4 fermions (3 up, 1 down) with linear and harmonic forces in 3D

In the 3D continuum (ħ = 1), 4 fermions (3 up, 1 down) have H = Σ pᵢ²/2 + Σ (rᵢⱼ + rᵢⱼ²/10), with 6 pairs. Bound the lowest energy E at zero total momentum.

Final and intermediate bounds are rounded outwards (lower ones down, upper ones up), with their coefficients rounded in the safe direction. Gaps come from the printed numbers.

1. Hall and Post's identity. At zero total momentum Σ pᵢ² = Σ (pᵢ − pⱼ)²/4, so H is 1/2 of a sum over pairs of h = −∇² + 2r + r²/5. Total spin at least 1 makes at least 3·4·2/8 + 1 = 4 of the 6 pairs triplets on average, and those are odd in r. Odd levels lie higher, so that least number is the worst case.

2. A Coulomb envelope. Positive powers of r are convex in 1/r, so they lie above their tangents, and −∇² − g/r ≥ −g²/(2ℓ + 2)² at angular momentum ℓ.
Touching at r = 0.94, h ≥ −∇² + 4.29016 − 2.0994336/r ≥ 4.29016 − 2.0994336²/4 ≥ 3.1882 for even pairs.
Touching at r = 1.46, h ≥ −∇² + 7.11896 − 5.5080544/r ≥ 7.11896 − 5.5080544²/16 ≥ 5.2227 for odd pairs.
So E ≥ 3.1882 + 2·5.2227 ≥ 13.633.

3. Local energies. If φu > 0 and Q = r(h − ε)(φu)/φ ≥ 0, then h ≥ ε at that angular momentum, by Barta's inequality. The polynomial u is the series solution of Q = 0, cut off and rounded down.
Even pairs are lowest at ℓ = 0.
ε = 3.83, φ = exp(−1.2r − 0.17r²): Q = −ru″ − (2 − 2.4r − 0.68r²)u′ + (2.4 − 4.25r + 1.184r² + 0.0844r³)u.
Then u = 1 + 1.2r gives Q ≥ 1.51r − 3.1r² + 1.50r³ + 0.101r⁴ ≥ r(r − 0.944)²(1.690 + 0.101r), term by term.
ε = 3.95, φ = exp(−1.7r − 0.17r²): Q = −ru″ − (2 − 3.4r − 0.68r²)u′ + (3.4 − 5.82r + 0.844r² + 0.0844r³)u.
Then u = 1 + 1.7r + 0.95r² gives Q ≥ 0.04r + 1.79r² − 2.72r³ + 0.945r⁴ + 0.0801r⁵ ≥ r²(r − 1.25)²(1.145 + 0.0801r), term by term.
ε = 4.00, φ = exp(−2r − 0.17r²): Q = −ru″ − (2 − 4r − 0.68r²)u′ + (4 − 6.98r + 0.64r² + 0.0844r³)u.
Then u = 1 + 2r + 1.5r² + 0.50r³ gives Q ≥ 0.02r + 0.04r² + 0.934r³ − 1.35r⁴ + 0.446r⁵ + 0.0422r⁶ ≥ r³(r − 1.29)²(0.5548 + 0.0422r), term by term.
Odd pairs are lowest at ℓ = 1.
ε = 5.75, φ = r·exp(−1.3r − 0.17r²): Q = −ru″ − (4 − 2.6r − 0.68r²)u′ + (5.2 − 5.74r + 1.116r² + 0.0844r³)u.
Then u = 1 + 1.3r gives Q ≥ 4.4r − 5.47r² + 1.53r³ + 0.109r⁴ ≥ r(r − 1.536)²(1.8648 + 0.109r), term by term.
ε = 5.84, φ = r·exp(−1.6r − 0.17r²): Q = −ru″ − (4 − 3.2r − 0.68r²)u′ + (6.4 − 6.7r + 0.912r² + 0.0844r³)u.
Then u = 1 + 1.6r + 0.86r² gives Q ≥ 0.06r + 2.28r² − 3.05r³ + 0.919r⁴ + 0.0725r⁵ ≥ r²(r − 1.421)²(1.1250 + 0.0725r), term by term.
ε = 5.91, φ = r·exp(−1.9r − 0.17r²): Q = −ru″ − (4 − 3.8r − 0.68r²)u′ + (7.6 − 7.82r + 0.708r² + 0.0844r³)u.
Then u = 1 + 1.9r + 1.384r² + 0.4543r³ gives Q ≥ 0.0014r² + 1.1206r³ − 1.4857r⁴ + 0.43845r⁵ + 0.038342r⁶ ≥ r³(r − 1.428)²(0.54795 + 0.038342r), term by term.
The first polynomials give E ≥ 3.83 + 2·5.75 = 15.33, and the last E ≥ 4.00 + 2·5.91 = 15.82.

4. A trial state. Fill the unit oscillator's orbitals, labelled by Cartesian quanta: (0,0,0) (1,0,0) (0,1,0) for spin up; (0,0,0) for spin down. The pair distribution follows from the form factors ⟨a|e^(ik·r)|b⟩, quoted without e^(−x/2), where x = k²/2. Each mode contributes the Laguerre polynomial Lₙ(y) on the diagonal, and the squared modulus (m!/n!)y^(n−m)[Lₘ^(n−m)(y)]² between m < n quanta, with y half the square of that component of k. The squared form factors between different orbitals average to x/3 for (0,0,0)(1,0,0), (0,0,0)(0,1,0); x²/15 for (1,0,0)(0,1,0).
Averaged over directions, the square of the diagonal form factors' sum is 16 − 16x/3 + 8x²/15.
Exchange removes the sum of all squared moduli, 3 + 8x²/15 (spin up) and 1 (spin down).
Halving the rest, Σ⟨e^(ik·rᵢⱼ)⟩ = (6 − 8x/3)e^(−x). By Fourier transformation, xʲe^(−x) adds to ⟨rˢ⟩ the Gaussian's value times (−s/2)(1 − s/2)…(j − 1 − s/2).
In Σ⟨rᵢⱼ⟩ the powers of x count as 1, −1/2 times 2√(2/π), which gives (6 + 4/3)·2√(2/π) ≤ 11.703.
In Σ⟨rᵢⱼ²⟩ the powers of x count as 1, −1 times 3, which gives (6 + 8/3)·3 = 26.
No particle can lose a quantum, so the centre of mass is in its ground state, and the relative motion has the oscillator energy 2 + 9/2 = 13/2, half of it kinetic.

5. The upper bound. Stretching that state by t gives ⟨H⟩ ≤ 13/(4t²) + 11.703t + 2.6t². At t = 0.75, E ≤ 16.018.

Result: 15.82 ≤ E ≤ 16.018. Relative to the trial state's kinetic energy, (13/4)/0.75² ≈ 5.78, the gaps are 41.3% (Coulomb envelope), 11.9% (first polynomial) and 3.4% (last polynomial). The pair's numerical solution, which guided each ε, would give 15.986 (uncertified).

Second case. 4 fermions (3 up, 1 down) have H = Σ pᵢ²/2 + Σ (rᵢⱼ + rᵢⱼ²), with 6 pairs.

1. Hall and Post's identity. At zero total momentum Σ pᵢ² = Σ (pᵢ − pⱼ)²/4, so H is 1/2 of a sum over pairs of h = −∇² + 2r + 2r². Total spin at least 1 makes at least 3·4·2/8 + 1 = 4 of the 6 pairs triplets on average, and those are odd in r.

2. A Coulomb envelope.
Touching at r = 0.74, h ≥ −∇² + 6.2456 − 2.716096/r ≥ 6.2456 − 2.716096²/4 ≥ 4.4013 for even pairs.
Touching at r = 1.1, h ≥ −∇² + 11.66 − 7.744/r ≥ 11.66 − 7.744²/16 ≥ 7.9119 for odd pairs.
So E ≥ 4.4013 + 2·7.9119 ≥ 20.225.

3. Local energies.
Even pairs are lowest at ℓ = 0.
ε = 5.87, φ = exp(−1.1r − 0.56r²): Q = −ru″ − (2 − 2.2r − 2.24r²)u′ + (2.2 − 3.72r − 0.464r² + 0.7456r³)u.
Then u = 1 + 1.1r gives Q ≥ 1.12r − 2.10r² + 0.235r³ + 0.820r⁴ ≥ r(r − 0.834)²(1.602 + 0.820r), term by term.
ε = 5.97, φ = exp(−1.5r − 0.56r²): Q = −ru″ − (2 − 3r − 2.24r²)u′ + (3 − 4.86r − 1.36r² + 0.7456r³)u.
Then u = 1 + 1.5r + 0.69r² gives Q ≥ 0.92r² − 1.56r³ + 0.18r⁴ + 0.514r⁵ ≥ r²(r − 0.90)²(1.10 + 0.514r), term by term.
ε = 6.00, φ = exp(−1.8r − 0.56r²): Q = −ru″ − (2 − 3.6r − 2.24r²)u′ + (3.6 − 5.88r − 2.032r² + 0.7456r³)u.
Then u = 1 + 1.8r + 1.18r² + 0.346r³ gives Q ≥ 0.008r² + 0.4184r³ − 0.7651r⁴ + 0.1767r⁵ + 0.2579r⁶ ≥ r³(r − 0.80)²(0.589 + 0.2579r), term by term.
Odd pairs are lowest at ℓ = 1.
ε = 9.27, φ = r·exp(−1.1r − 0.56r²): Q = −ru″ − (4 − 2.2r − 2.24r²)u′ + (4.4 − 4.88r − 0.464r² + 0.7456r³)u.
Then u = 1 + 1.1r gives Q ≥ 2.38r − 3.37r² + 0.235r³ + 0.820r⁴ ≥ r(r − 1.08)²(2.006 + 0.820r), term by term.
ε = 9.40, φ = r·exp(−1.5r − 0.56r²): Q = −ru″ − (4 − 3r − 2.24r²)u′ + (6 − 6.05r − 1.36r² + 0.7456r³)u.
Then u = 1 + 1.5r + 0.745r² gives Q ≥ 1.865r² − 2.465r³ + 0.1052r⁴ + 0.5554r⁵ ≥ r²(r − 1.155)²(1.3881 + 0.5554r), term by term.
ε = 9.44, φ = r·exp(−1.8r − 0.56r²): Q = −ru″ − (4 − 3.6r − 2.24r²)u′ + (7.2 − 7.08r − 2.032r² + 0.7456r³)u.
Then u = 1 + 1.8r + 1.236r² + 0.3919r³ gives Q ≥ 0.0002r² + 0.9286r³ − 1.3106r⁴ + 0.12522r⁵ + 0.29220r⁶ ≥ r³(r − 1.09)²(0.7622 + 0.29220r), term by term.
The first polynomials give E ≥ 5.87 + 2·9.27 = 24.41, and the last E ≥ 6.00 + 2·9.44 = 24.88.

4. A trial state. As in the last case.

5. The upper bound. Stretching that state by t gives ⟨H⟩ ≤ 13/(4t²) + 11.703t + 26t². At t = 0.545, E ≤ 25.043.

Result: 24.88 ≤ E ≤ 25.043. Relative to the trial state's kinetic energy, (13/4)/0.545² ≈ 10.9, the gaps are 44.2% (Coulomb envelope), 5.8% (first polynomial) and 1.5% (last polynomial). The pair's numerical solution would give 25.034 (uncertified).